What an optimal T2′ certificate looks like

Example 1: thionitrous acid with its N–S–H angle at 160°, in 6-31G

Thionitrous acid (HNOS, SMILES SN=O), with its N–S–H angle set to 160°. Its nuclei are fixed at these points, in Å:
S −0.506 −0.785 0
N 0.007 0.813 0
O 1.173 1.09 0
H −1.328 −1.844 0
We keep 18 electrons in 26 localized RHF/6-31G orbitals, and freeze 14 core electrons. Filled in Hartree–Fock: 1 = sp(S), 2 = pz(S), 3 = σ(S–N), 4 = σ(S–H), 5 = sp(N), 6 = σ(N–O), 7 = πz(N–O), 8 = s(O), 9 = p(O). Empty: 10 = σ*(S–N), 11 = σ*(S–H), 12 = σ*(N–O), 13 = πz*(N–O). Outer (empty, and beyond the valence shells): 14–17 = s, px, py, pz on S; 18–21 = s, px, py, pz on N; 22–25 = s, px, py, pz on O; 26 = s on H.

H is the Hamiltonian in these orbitals, defined by its integrals rounded to doubles, and E₀ is its lowest singlet energy, in this finite basis and not the continuum. Energies are in millihartree, measured from the Hartree–Fock energy, rounded to −527.05876 hartree. Hartree–Fock means the solution that our iterations reach, which need not be the lowest. Bounds are proved, rounding errors included, and other numbers are only computed. The bounds are rounded outwards, and the windows between them come from the printed numbers. A solve can stop short of its optimum, usually by under 0.1 millihartree, so two solves of the same program can differ slightly.

A lower bound L comes from a semidefinite program that writes H − L as a sum of squares, plus terms that vanish at this electron number and spin. The P, Q and G conditions supply the squares O†O in which O is a sum of terms a_p a_q (P), of terms a†_p a†_q (Q), or of terms a†_p a_q and a constant (G). The T2′ condition supplies (C + u)†(C + u) + (C + v)(C + v)†, whose three-body parts cancel. Here C is a sum of cubic terms a†_p a_q a_r, and u and v are sums of single annihilators. We use the doublet part of T2′, in which C has spin ½ and is a sum of terms E_pq a_r, where E_pq = a†_p↑ a_q↑ + a†_p↓ a_q↓. The dual program minimizes the energy over one- and two-electron density matrices that give the vanishing terms a zero mean and no allowed square a negative one. No real state need have these relaxed density matrices. A square's mean is a quadratic form in its coefficients, so each condition says that this form's matrix has no negative eigenvalue. To write it, we normal-order the terms with respect to Hartree–Fock, and count distinct products of spin-orbital operators as orthonormal.

An upper bound comes from a trial state, for which we try two or more choices of orbitals and starting point, suggested by a rough solve with T2′, and keep the most promising. Apart from the bound, we compute the state's second-order perturbation correction, from a random sample of its terms if there are too many to sum. After the rough solve, each solve starts near the trial state's density matrices or from an earlier solution, so a relaxed value that hardly affects the lower bound can stay too close to the trial state's.

A selected-CI trial state of about 500,000 determinants in localized orbitals gives E₀ ≤ −347.8, and second-order perturbation theory would lower its energy by 9.7. P, Q and G give E₀ ≥ −469.7, so the window between the bounds is 121.9 wide. Adding T2′ gives E₀ ≥ −363.3, a window of 15.5.

Where the energy is. The pair energy of two occupied orbitals is the mean of the terms of H that move an electron from each into the empty orbitals.
pair (a selection) | in the trial state | relaxed, with P, Q and G | relaxed, with T2′ too
2,3: pz(S), σ(S–N) | −14.4 | −19.0 | −15.1
5,5: sp(N), sp(N) | −13.6 | −21.2 | −14.3
6,6: σ(N–O), σ(N–O) | −14.9 | −20.5 | −15.4
6,7: σ(N–O), πz(N–O) | −27.7 | −31.6 | −28.1
6,9: σ(N–O), p(O) | −15.8 | −19.1 | −16.5
7,7: πz(N–O), πz(N–O) | −25.8 | −28.9 | −25.1
7,9: πz(N–O), p(O) | −24.7 | −28.5 | −25.3

Where the slack is. The certificate isn't unique, since a conserved quantity such as N̂ times an annihilator can be moved between C and u and v. We move all of those out of C, which makes its coefficients traceless. A block's weight is the sum of its squared coefficients, its rank counts its orthogonal squares that weigh over 1 millihartree, and its slack is the mean of its squares in the trial state. The slacks add up to the window, apart from rounding. A spin multiplet of squares counts once in the rank, and in full in the weight. With T2′, the ranks can depend on how many squares our solver starts with, and need not be what the optimum requires. With P, Q and G alone:
block | rank | weight | slack
singlet P | 142 | 8900 | 9.35
triplet P | 99 | 20000 | 8.95
singlet Q | 35 | 3500 | 13.56
triplet Q | 15 | 1600 | 5.01
singlet G | 162 | 29000 | 65.03
triplet G | 98 | 11000 | 19.92
With T2′:
block | rank | weight | slack
singlet P | 59 | 3400 | 0.15
triplet P | 32 | 1400 | 0.01
singlet Q | 11 | 1000 | 0.39
triplet Q | 0 | under 1 | 0.00
singlet G | 22 | 3100 | 2.35
triplet G | 6 | 99 | 0.00
T2′ | 26 | 36000 | 12.52

Dressed annihilators. The Hartree–Fock state is annihilated by a_s if s is empty and by a†_s if s is filled. So call a_s the leading term of s, in u if s is empty and in v if it is filled. Let Z be the Gram matrix of the T2′ squares' coefficients, shared equally between the two spins, and let W be its block on the leading terms. Column s of Z W⁻¹ defines a square τ_s with the coefficient 1 on the leading term of s and 0 on the other leading terms. With no repulsion, W could be f − μ on the empty orbitals and μ − f on the filled ones, for the Fock matrix f and a Fermi level μ. The table compares them, for the valence orbitals and one outer orbital of each type. It then gives, in thousandths, the trial state's mean of the leading term's square alone (n_s or 1 − n_s, for one spin), its mean of τ_s, and the mean of τ_s at the relaxed density matrices of P, Q and G, where a negative value is a violation. We start the solver with each W_ss near |f_ss − μ|. We stop it once the bound has settled, so a W_ss that hardly affects the bound can still be well off its optimal value.
orbital (a selection) | f_ss | W_ss | leading term alone | τ_s | τ_s, relaxed
1 sp(S) | −493 | 139 | 9.9 | 2.64 | 3.8
2 pz(S) | −428 | 96 | 45.8 | 3.98 | −27.8
3 σ(S–N) | −851 | 456 | 28.1 | 1.97 | −9.7
4 σ(S–H) | −888 | 498 | 11.6 | 0.96 | −7.8
5 sp(N) | −757 | 287 | 26.7 | 3.15 | −3.3
6 σ(N–O) | −1354 | 858 | 14.9 | 0.62 | −6.7
7 πz(N–O) | −643 | 262 | 38.5 | 1.61 | −17.0
8 s(O) | −1019 | 526 | 8.8 | 0.73 | −7.8
9 p(O) | −601 | 179 | 48.6 | 3.39 | −8.3
10 σ*(S–N) | 287 | 235 | 53.2 | 4.23 | −17.2
11 σ*(S–H) | 302 | 289 | 40.1 | 3.70 | −10.4
12 σ*(N–O) | 648 | 514 | 18.6 | 0.93 | −9.0
13 πz*(N–O) | 73 | 40 | 77.1 | 5.28 | −23.1
14 outer s(S) | 435 | 421 | 3.6 | 0.59 | −0.9
15 outer px(S) | 550 | 543 | 4.3 | 0.35 | −1.9
18 outer s(N) | 1324 | 1214 | 3.4 | 0.24 | −1.1
19 outer px(N) | 833 | 777 | 3.2 | 0.33 | −2.1
22 outer s(O) | 1655 | 1507 | 3.6 | 0.19 | −1.0
23 outer px(O) | 1203 | 1074 | 3.1 | 0.21 | −0.8
26 outer s(H) | 869 | 817 | 1.1 | 0.19 | 0.1

Off the diagonal:
orbitals (a selection) | f_st | W_st
6,8 (occupied) | −331 | 281
3,5 (occupied) | −214 | 178
5,6 (occupied) | −185 | 164
1,4 (occupied) | −174 | 157
11,26 (empty) | 281 | 222
10,11 (empty) | −218 | −177
18,20 (empty) | −198 | −183
12,19 (empty) | −185 | −140

Double excitations. If the state has the amplitude t on the excitation i↑ j↓ → a↑ b↓, then to first order τ_a needs the term −t E_bj a_i and τ_i the term t E_jb a_a, in order to vanish on it. First-order perturbation theory with the diagonal of f gives t = −(ai|bj)/Δ, where Δ = f_aa + f_bb − f_ii − f_jj. The trial state's counterpart is ⟨a†_a↑ a†_b↓ a_j↓ a_i↑⟩.
i,j → a,b (a selection) | (ai|bj) | Δ | first-order t | trial state | coefficient in τ_a | in τ_i
1,1 → 15,15: sp(S), sp(S) → outer px(S), outer px(S) | 48 | 2086 | −0.023 | −0.028 | 0.029 | −0.017
2,2 → 13,13: pz(S), pz(S) → πz*(N–O), πz*(N–O) | 53 | 1002 | −0.053 | −0.076 | 0.061 | −0.079
2,2 → 17,17: pz(S), pz(S) → outer pz(S), outer pz(S) | 58 | 1884 | −0.031 | −0.030 | 0.038 | −0.005
3,2 → 10,13: σ(S–N), pz(S) → σ*(S–N), πz*(N–O) | −62 | 1639 | 0.038 | 0.051 | −0.045 | 0.056
3,3 → 10,10: σ(S–N), σ(S–N) → σ*(S–N), σ*(S–N) | 142 | 2276 | −0.062 | −0.068 | 0.075 | −0.092
3,3 → 11,11: σ(S–N), σ(S–N) → σ*(S–H), σ*(S–H) | 43 | 2306 | −0.019 | −0.034 | 0.042 | −0.032
3,4 → 11,11: σ(S–N), σ(S–H) → σ*(S–H), σ*(S–H) | −43 | 2343 | 0.018 | 0.031 | −0.025 | 0.030
4,4 → 11,11: σ(S–H), σ(S–H) → σ*(S–H), σ*(S–H) | 111 | 2380 | −0.047 | −0.059 | 0.041 | −0.063
5,2 → 10,13: sp(N), pz(S) → σ*(S–N), πz*(N–O) | 7 | 1545 | −0.005 | −0.029 | 0.042 | −0.024
5,2 → 11,13: sp(N), pz(S) → σ*(S–H), πz*(N–O) | 11 | 1560 | −0.007 | −0.031 | 0.034 | −0.028
5,5 → 10,10: sp(N), sp(N) → σ*(S–N), σ*(S–N) | 49 | 2088 | −0.023 | −0.037 | 0.054 | −0.058
5,5 → 13,13: sp(N), sp(N) → πz*(N–O), πz*(N–O) | 65 | 1660 | −0.039 | −0.050 | 0.062 | −0.094
6,6 → 12,12: σ(N–O), σ(N–O) → σ*(N–O), σ*(N–O) | 204 | 4004 | −0.051 | −0.058 | 0.054 | −0.061
6,7 → 12,13: σ(N–O), πz(N–O) → σ*(N–O), πz*(N–O) | 146 | 2718 | −0.054 | −0.047 | 0.050 | −0.059
7,7 → 13,13: πz(N–O), πz(N–O) → πz*(N–O), πz*(N–O) | 174 | 1432 | −0.122 | −0.118 | 0.109 | −0.159
9,2 → 10,13: p(O), pz(S) → σ*(S–N), πz*(N–O) | −14 | 1389 | 0.010 | 0.039 | −0.041 | 0.031
9,2 → 11,13: p(O), pz(S) → σ*(S–H), πz*(N–O) | −15 | 1404 | 0.011 | 0.043 | −0.037 | 0.041
9,6 → 10,12: p(O), σ(N–O) → σ*(S–N), σ*(N–O) | 70 | 2890 | −0.024 | −0.029 | 0.031 | −0.031
9,7 → 10,13: p(O), πz(N–O) → σ*(S–N), πz*(N–O) | 70 | 1604 | −0.044 | −0.048 | 0.061 | −0.058
9,7 → 11,13: p(O), πz(N–O) → σ*(S–H), πz*(N–O) | 27 | 1619 | −0.017 | −0.027 | 0.036 | −0.036
9,9 → 10,10: p(O), p(O) → σ*(S–N), σ*(S–N) | 46 | 1776 | −0.026 | −0.039 | 0.036 | −0.043
9,9 → 10,11: p(O), p(O) → σ*(S–N), σ*(S–H) | 20 | 1791 | −0.011 | −0.026 | 0.023 | −0.026
9,9 → 24,24: p(O), p(O) → outer py(O), outer py(O) | 120 | 3604 | −0.033 | −0.030 | 0.039 | −0.018

Other terms. These are the largest coefficients of E_pq a_r in some of the τ_s. Before each we give the integral (sr|pq), to which its product with a†_s contributes.

τ_7, led by πz(N–O):
p,q,r | (sr|pq) | coefficient
8,8,13: s(O), s(O), πz*(N–O) | −204 | 0.22
25,25,13: outer pz(O), outer pz(O), πz*(N–O) | −146 | 0.17
8,13,8: s(O), πz*(N–O), s(O) | −63 | 0.17
7,13,13: πz(N–O), πz*(N–O), πz*(N–O) | 174 | −0.16
22,22,13: outer s(O), outer s(O), πz*(N–O) | −116 | 0.15
5,5,13: sp(N), sp(N), πz*(N–O) | 156 | −0.15
23,23,13: outer px(O), outer px(O), πz*(N–O) | −118 | 0.14
5,13,5: sp(N), πz*(N–O), sp(N) | 45 | −0.13

τ_10, led by σ*(S–N):
p,q,r | (sr|pq) | coefficient
26,11,11: outer s(H), σ*(S–H), σ*(S–H) | −3 | 0.27
26,26,11: outer s(H), outer s(H), σ*(S–H) | −7 | 0.21
9,9,9: p(O), p(O), p(O) | −111 | −0.19
8,8,9: s(O), s(O), p(O) | −123 | −0.19
5,5,5: sp(N), sp(N), sp(N) | 14 | 0.17
24,24,9: outer py(O), outer py(O), p(O) | −91 | −0.16
11,11,11: σ*(S–H), σ*(S–H), σ*(S–H) | −18 | 0.16
26,26,4: outer s(H), outer s(H), σ(S–H) | −22 | −0.15

How the squares rebuild H. The term a†_s↑ a†_p↓ a_q↓ a_r↑ has the coefficient (sr|pq) in H. The T2′ squares supply it through products of a cubic term with a single operator from u or v, which can carry any of the four indices, and through products of two cubic terms. Up to rounding, the parts in each row add up to the integral.
integral (a selection) | value | single s | single r | single p | single q | two cubic terms | P | Q and G
(3,10|20,10) | 75 | 22 | 0 | 20 | −6 | 13 | 0 | 27
(6,12|6,12) | 204 | 47 | 30 | 47 | 30 | 3 | 0 | 45
(7,8|7,8) | 78 | 2 | 26 | 2 | 26 | −2 | 0 | 22
(7,8|22,25) | 69 | 23 | 14 | 28 | −3 | 7 | 0 | 0
(7,13|7,13) | 174 | 44 | 6 | 44 | 6 | 38 | 0 | 37
(7,13|25,13) | −72 | −7 | 0 | −35 | 0 | −9 | 0 | −21
(8,9|8,9) | 122 | 32 | 4 | 32 | 4 | 2 | 0 | 49
(11,26|11,26) | 99 | 2 | −2 | 2 | −2 | 0 | 97 | 1
(22,25|22,25) | 83 | −1 | 14 | −1 | 14 | 14 | 42 | 1

Example 2: thionitrous acid, in 6-31G

The definitions and methods carry over from above, with every symbol now referring to this example.

Thionitrous acid (HNOS, SMILES SN=O). Its nuclei are fixed at these points, in Å:
S 0.161 −0.952 0
N −0.48 0.599 0
O 0.231 1.565 0
H −1.071 −1.479 0
We keep 18 electrons in 26 localized RHF/6-31G orbitals, and freeze 14 core electrons. Filled in Hartree–Fock: 1 = sp(S), 2 = pz(S), 3 = σ(S–N), 4 = σ(S–H), 5 = sp(N), 6 = σ(N–O), 7 = πz(N–O), 8 = s(O), 9 = p(O). Empty: 10 = σ*(S–N), 11 = σ*(S–H), 12 = σ*(N–O), 13 = πz*(N–O). Outer (empty, and beyond the valence shells): 14–17 = s, px, py, pz on S; 18–21 = s, px, py, pz on N; 22–25 = s, px, py, pz on O; 26 = s on H.

Energies are in millihartree, measured from the Hartree–Fock energy, rounded to −527.16562 hartree.

A selected-CI trial state of about 500,000 determinants in localized orbitals gives E₀ ≤ −321.8, and second-order perturbation theory would lower its energy by 5.9. P, Q and G give E₀ ≥ −426.3, so the window between the bounds is 104.5 wide. Adding T2′ gives E₀ ≥ −331.3, a window of 9.5.

Where the energy is.
pair (a selection) | in the trial state | relaxed, with P, Q and G | relaxed, with T2′ too
3,3: σ(S–N), σ(S–N) | −15.6 | −20.4 | −15.8
4,4: σ(S–H), σ(S–H) | −17.2 | −21.2 | −17.7
5,5: sp(N), sp(N) | −13.5 | −20.6 | −14.2
6,7: σ(N–O), πz(N–O) | −30.4 | −34.1 | −30.8
7,7: πz(N–O), πz(N–O) | −32.4 | −34.9 | −32.2
7,9: πz(N–O), p(O) | −17.5 | −20.7 | −18.2

Where the slack is. With P, Q and G alone:
block | rank | weight | slack
singlet P | 140 | 8700 | 7.68
triplet P | 101 | 19000 | 8.18
singlet Q | 32 | 3300 | 10.46
triplet Q | 11 | 1500 | 4.64
singlet G | 161 | 29000 | 56.15
triplet G | 97 | 12000 | 17.31
With T2′:
block | rank | weight | slack
singlet P | 58 | 3500 | 0.09
triplet P | 36 | 1700 | 0.01
singlet Q | 7 | 770 | 0.17
triplet Q | 0 | under 1 | 0.00
singlet G | 19 | 2800 | 1.53
triplet G | 10 | 200 | 0.01
T2′ | 27 | 36000 | 7.57

Dressed annihilators.
orbital (a selection) | f_ss | W_ss | leading term alone | τ_s | τ_s, relaxed
1 sp(S) | −731 | 395 | 9.6 | 0.55 | −7.9
2 pz(S) | −451 | 142 | 21.0 | 1.68 | −17.4
3 σ(S–N) | −910 | 525 | 20.6 | 0.71 | −4.8
4 σ(S–H) | −768 | 439 | 14.8 | 0.42 | −7.3
5 sp(N) | −695 | 271 | 17.0 | 1.25 | 3.3
6 σ(N–O) | −1313 | 856 | 14.5 | 0.39 | −6.9
7 πz(N–O) | −613 | 274 | 45.2 | 1.02 | −15.9
8 s(O) | −986 | 534 | 8.8 | 0.43 | −6.9
9 p(O) | −573 | 156 | 17.6 | 1.33 | 11.7
10 σ*(S–N) | 252 | 193 | 33.3 | 1.28 | −16.5
11 σ*(S–H) | 312 | 261 | 15.3 | 0.45 | −4.3
12 σ*(N–O) | 689 | 529 | 16.9 | 0.48 | −9.4
13 πz*(N–O) | 108 | 36 | 59.3 | 3.00 | −6.6
14 outer s(S) | 470 | 443 | 3.6 | 0.19 | −0.7
15 outer px(S) | 479 | 460 | 2.4 | 0.17 | −0.6
18 outer s(N) | 1264 | 1141 | 3.6 | 0.15 | −1.2
19 outer px(N) | 903 | 809 | 4.9 | 0.20 | −1.7
22 outer s(O) | 1679 | 1514 | 3.8 | 0.12 | −0.9
23 outer px(O) | 1215 | 1075 | 5.7 | 0.16 | −1.1
26 outer s(H) | 896 | 817 | 0.9 | 0.07 | 0.1

Off the diagonal:
orbitals (a selection) | f_st | W_st
6,8 (occupied) | −328 | 287
3,5 (occupied) | −202 | 177
1,4 (occupied) | −184 | 167
3,6 (occupied) | −166 | 144
11,26 (empty) | 306 | 254
18,20 (empty) | −186 | −167
12,20 (empty) | −163 | −123
22,24 (empty) | −151 | −152

Double excitations.
i,j → a,b (a selection) | (ai|bj) | Δ | first-order t | trial state | coefficient in τ_a | in τ_i
1,1 → 10,10: sp(S), sp(S) → σ*(S–N), σ*(S–N) | 50 | 1966 | −0.025 | −0.030 | 0.031 | −0.044
1,1 → 11,11: sp(S), sp(S) → σ*(S–H), σ*(S–H) | 45 | 2086 | −0.022 | −0.028 | 0.031 | −0.035
1,4 → 11,11: sp(S), σ(S–H) → σ*(S–H), σ*(S–H) | −16 | 2123 | 0.008 | 0.025 | −0.026 | 0.028
2,2 → 13,13: pz(S), pz(S) → πz*(N–O), πz*(N–O) | 35 | 1118 | −0.031 | −0.040 | 0.042 | −0.049
2,2 → 17,17: pz(S), pz(S) → outer pz(S), outer pz(S) | 60 | 1894 | −0.032 | −0.036 | 0.038 | −0.006
3,2 → 10,13: σ(S–N), pz(S) → σ*(S–N), πz*(N–O) | −50 | 1721 | 0.029 | 0.042 | −0.033 | 0.042
3,3 → 10,10: σ(S–N), σ(S–N) → σ*(S–N), σ*(S–N) | 148 | 2324 | −0.064 | −0.082 | 0.081 | −0.089
4,4 → 11,11: σ(S–H), σ(S–H) → σ*(S–H), σ*(S–H) | 141 | 2160 | −0.065 | −0.096 | 0.083 | −0.090
5,5 → 10,10: sp(N), sp(N) → σ*(S–N), σ*(S–N) | 34 | 1894 | −0.018 | −0.026 | 0.032 | −0.038
5,5 → 13,13: sp(N), sp(N) → πz*(N–O), πz*(N–O) | 59 | 1606 | −0.037 | −0.049 | 0.050 | −0.092
5,5 → 19,19: sp(N), sp(N) → outer px(N), outer px(N) | 80 | 3196 | −0.025 | −0.030 | 0.033 | −0.014
6,6 → 12,12: σ(N–O), σ(N–O) → σ*(N–O), σ*(N–O) | 204 | 4004 | −0.051 | −0.059 | 0.056 | −0.062
6,7 → 12,13: σ(N–O), πz(N–O) → σ*(N–O), πz*(N–O) | 150 | 2723 | −0.055 | −0.052 | 0.055 | −0.063
7,7 → 13,13: πz(N–O), πz(N–O) → πz*(N–O), πz*(N–O) | 182 | 1442 | −0.126 | −0.152 | 0.124 | −0.172
9,2 → 10,13: p(O), pz(S) → σ*(S–N), πz*(N–O) | 13 | 1384 | −0.009 | −0.029 | 0.024 | −0.025
9,7 → 10,13: p(O), πz(N–O) → σ*(S–N), πz*(N–O) | −44 | 1546 | 0.028 | 0.030 | −0.039 | 0.034
9,9 → 23,23: p(O), p(O) → outer px(O), outer px(O) | 102 | 3576 | −0.029 | −0.031 | 0.033 | −0.010

Other terms.

τ_2, led by pz(S):
p,q,r | (sr|pq) | coefficient
14,14,2: outer s(S), outer s(S), pz(S) | 348 | −0.27
17,17,2: outer pz(S), outer pz(S), pz(S) | 361 | −0.26
11,11,2: σ*(S–H), σ*(S–H), pz(S) | 371 | −0.23
4,4,2: σ(S–H), σ(S–H), pz(S) | 390 | −0.22
15,15,2: outer px(S), outer px(S), pz(S) | 313 | −0.22
1,1,2: sp(S), sp(S), pz(S) | 449 | −0.20
16,16,2: outer py(S), outer py(S), pz(S) | 314 | −0.19
6,6,2: σ(N–O), σ(N–O), pz(S) | 259 | 0.19

τ_3, led by σ(S–N):
p,q,r | (sr|pq) | coefficient
1,1,10: sp(S), sp(S), σ*(S–N) | 87 | −0.13
11,11,10: σ*(S–H), σ*(S–H), σ*(S–N) | 54 | −0.11
16,16,10: outer py(S), outer py(S), σ*(S–N) | 43 | −0.10
17,17,10: outer pz(S), outer pz(S), σ*(S–N) | 47 | −0.10
5,5,10: sp(N), sp(N), σ*(S–N) | −163 | 0.10
2,2,10: pz(S), pz(S), σ*(S–N) | 56 | −0.10
4,4,10: σ(S–H), σ(S–H), σ*(S–N) | 57 | −0.10
14,14,10: outer s(S), outer s(S), σ*(S–N) | 38 | −0.10

τ_9, led by p(O):
p,q,r | (sr|pq) | coefficient
23,23,9: outer px(O), outer px(O), p(O) | 603 | −0.24
8,9,8: s(O), p(O), s(O) | 128 | −0.20
24,24,9: outer py(O), outer py(O), p(O) | 575 | −0.19
9,9,9: p(O), p(O), p(O) | 784 | −0.16
8,8,9: s(O), s(O), p(O) | 745 | −0.16
22,22,9: outer s(O), outer s(O), p(O) | 598 | −0.15
22,23,8: outer s(O), outer px(O), s(O) | 73 | −0.14
7,13,9: πz(N–O), πz*(N–O), p(O) | −167 | 0.12

How the squares rebuild H.
integral (a selection) | value | single s | single r | single p | single q | two cubic terms | P | Q and G
(1,2|1,2) | 79 | 9 | 3 | 9 | 3 | −1 | 0 | 57
(4,26|11,26) | −75 | −12 | −23 | 0 | −21 | 2 | −20 | 0
(6,12|6,12) | 204 | 47 | 32 | 47 | 32 | 1 | 0 | 43
(7,8|13,8) | −64 | 0 | −25 | −2 | −27 | −5 | 0 | −5
(7,8|22,25) | 67 | 24 | 14 | 26 | −3 | 6 | 0 | 0
(7,13|7,13) | 182 | 49 | 6 | 49 | 6 | 40 | 0 | 33
(7,13|25,13) | −77 | −11 | 0 | −34 | −1 | −12 | 1 | −20
(8,9|8,9) | 128 | 23 | 7 | 23 | 7 | 2 | 0 | 65
(8,9|22,23) | 73 | 29 | 11 | 4 | 18 | 11 | 0 | 0
(11,26|11,26) | 90 | 0 | −6 | 0 | −6 | −3 | 105 | 0
(22,25|22,25) | 83 | −2 | 14 | −2 | 14 | 12 | 45 | 0